Josephson array at offset charge 1/5 on the square lattice: moment bootstrap

On the infinite square lattice, each site has a phase θ and an integer charge n = −i∂/∂θ. A site has 4 neighbours. With ν = n − 1/5 and θ_ij = θ_i − θ_j,
H = ½ Σ ν_i² − (1/8) Σ_⟨ij⟩ cos θ_ij.
Bound the ground-state energy per site, e.

Bounds and proved ranges are rounded outwards (lower ends down, upper ends up). Gaps come from the rounded bounds.

A first lower bound is an uncertainty relation. Let C + iS = (1/8) Σ_j exp i(θ − θ_j) around a site, so that C² + S² ≤ 1/4. For A = ν − i(3/4)S, A†A ≥ 0 reads ν² ≥ ¾C − (9/16)S². A site's energy is at least ½ν² − ½C ≥ (9/32)C² − (1/8)C − 9/128, so e ≥ −97/1152. Using instead ν² ≥ 0.04 and C ≤ 1/2 gives −0.23.

Trial states give the upper bounds 0.0168 from a mean-field product with ⟨n⟩ = 0.06 and |⟨exp iθ⟩| = 0.39; 0.0111 from a product of clusters of 4 sites. A pair gas starts from n = 0 everywhere, with energy 0.02. Exciting a bond to the normalized first-order correction to its two sites costs Δ = 1, with matrix element τ = 0.08839. Let ψ be the square root of a distribution that excites disjoint bonds with weight y² each, y = 0.084. As ψ ≥ 0 and no off-diagonal element of H is positive, other hops can be dropped, and a bond that is excited with probability w adds at most w(Δ − 2τ/y). The monomer–dimer recursion gives w ≥ 0.006726. With 2 bonds per site that adds at most −0.0148, so e ≤ 0.0052.

The bootstrap works with the moments of a large periodic lattice's ground state, which stays a ground state when averaged over the space group, complex conjugation and the global phase. Let 1 be a neighbour of site 0, with a prime for another such neighbour, and average over the choices. Products are Weyl-ordered. Then
e = ½⟨ν²⟩ − ¼⟨cos(θ₀ − θ₁)⟩.
Minimizing this under constraints that the ground state obeys gives a lower bound. For any operators O, the matrix ⟨O†O′⟩ is positive (positivity), and ⟨[H, O]⟩ = 0 (stationarity). As no O can lower the energy, the matrix G(O, O′) = ½⟨O†[H, O′] + O′†[H, O]⟩ is positive too (stability). For example,
⟨[H, ν₀ exp i(θ₀ − θ₁)]⟩ = −1/16 − (3/16)⟨cos(θ₁ − θ₁′)⟩ − ⟨ν₀ν₁ cos(θ₀ − θ₁)⟩ + ⟨ν₀² cos(θ₀ − θ₁)⟩ + (1/16)⟨cos(2θ₀ − 2θ₁)⟩ + (3/16)⟨cos(2θ₀ − θ₁ − θ₁′)⟩ = 0
G(exp(iθ), exp(iθ)) = 1/2 + ⟨ν⟩
G(exp(−iθ), exp(−iθ)) = 1/2 − ⟨ν⟩
G(exp i(θ₀ − θ₁), exp i(θ₀ − θ₁)) = 1

The first rung is positivity for the operators 1, ν₀, and ν_j and exp ±iθ_0j for the 4 neighbours j of site 0. Later rungs add stationarity and stability, which grow with the moments in use, and these groups of operators (not counting any that the first rung has):
phases (25 operators): exp iθ within three steps
far (32 operators): ν and exp iθ_ij on bonds with an end within one step
two-step (28 operators): exp iθ_ik for two-step paths ijk that contain site 0
doubles (44 operators): exp 2iθ_ij on bonds at site 0, and exp ±i(θ_ji + θ_jk) for paths ijk that contain site 0
kicks (52 operators): exp iθ_i times 1, ν_i, ν_j or exp iθ_ij, and adjoints, on the same bonds
currents (16 operators): ν_i exp ±iθ_ij there
integers: ⟨O†N(N − 1)O′⟩ is positive for phase factors O, as N = n₀ or n₀ + n_j is a whole number
Each dual certificate is checked in interval arithmetic. Its residual is controlled by a priori bounds from ⟨ν²⟩ ≤ 0.55, which holds because e is at most the energy of n = 0.

Each row keeps the earlier constraints. Where there was a choice, the first column shows the gap that each candidate would leave, and the best was taken. Gaps to 0.0052 are relative to the best trial state's gain over the state n = 0, which is 0.02 − 0.0052 = 0.0148.
gap if added | added | moments | largest matrix | e ≥ | gap | seconds (other candidates excluded)
– | first rung | 14 | 14 | −0.0622 | 455% | 0.02
phases 455%, far 425%, two-step 347%, doubles 317%, kicks 243%, currents 245%, integers 392%, stationarity 455%, stability 455% | kicks | 48 | 26 | −0.0308 | 243% | 0.03
phases 243%, far 243%, two-step 236%, doubles 243%, currents 243%, integers 143%, stationarity 236%, stability 243% | integers | 76 | 26 | −0.0159 | 143% | 0.06
phases 143%, far 142%, two-step 134%, doubles 141%, currents 135%, stationarity 137%, stability 143% | two-step | 205 | 42 | −0.0147 | 134% | 0.1
phases 130%, far 130%, doubles 130%, currents 98%, stationarity 126%, stability 134% | currents | 218 | 58 | −0.0093 | 98% | 0.1
phases 98%, far 93%, doubles 88%, stationarity 91%, stability 98% | doubles | 352 | 102 | −0.0078 | 88% | 0.4
phases 88%, far 83%, stationarity 76%, stability 88% | stationarity | 352 | 102 | −0.0061 | 76% | 0.4
phases 76%, far 71%, stability 76% | far | 479 | 134 | −0.0053 | 71% | 0.9
phases 71%, stability 71% | phases | 501 | 134 | −0.0053 | 71% | 1
– | stability | 572 | 134 | −0.0053 | 71% | 0.8
The last rung has 39 stationarity equations. Its gap is 182% without integers, 116% without currents, 93% without two-step, 84% without doubles, 83% without stationarity, 76% without far and still 71% without any one of kicks, phases or stability.

Some optimal moments of the first and last rungs follow. They are uncertified, and quantities at an optimum use their unrounded values. Extremizing a moment on the last rung, with the energy held below the best trial state's, proves a range for it. A dash marks a first-rung moment that isn't in e.
moment | first rung | last rung | proved range
⟨ν⟩ | – | −0.15 | −0.23 to −0.0003
⟨ν²⟩ | 0.09 | 0.13 | 0.06 to 0.22
⟨cos(θ₀ − θ₁)⟩ | 0.42 | 0.28 | 0.10 to 0.42
⟨ν₀ν₁⟩ | – | 0.002 | −0.08 to 0.05
⟨cos(2θ₀ − 2θ₁)⟩ | – | 0.006 | −0.038 to 0.054
The bounds leave open whether the mean charge ⟨n⟩ = ⟨ν⟩ + 1/5 is exactly 0. In all, −0.0053 ≤ e ≤ 0.0052. Fitted to the last rung's moments, the operator A ≈ ν₀ + 0.15 − 0.17i Σ_j sin θ_0j + 0.015i Σ_j sin 2θ_0j has ⟨A†A⟩ = 0.013 before rounding, against 0.13 for its first term alone, so its square is a nearly tight constraint.

With kicks, integers, two-step, currents and doubles added, at other Josephson couplings:
factor | e ≥ | trial state's e | ⟨ν⟩
1/4 | 0.018998 | 0.019027 | −0.20012 to −0.19967
1/2 | 0.01561 | 0.01615 | −0.203 to −0.190
2 | −0.117 | −0.078 | −0.29 to 0.25
4 | −0.418 | −0.366 | −0.32 to 0.32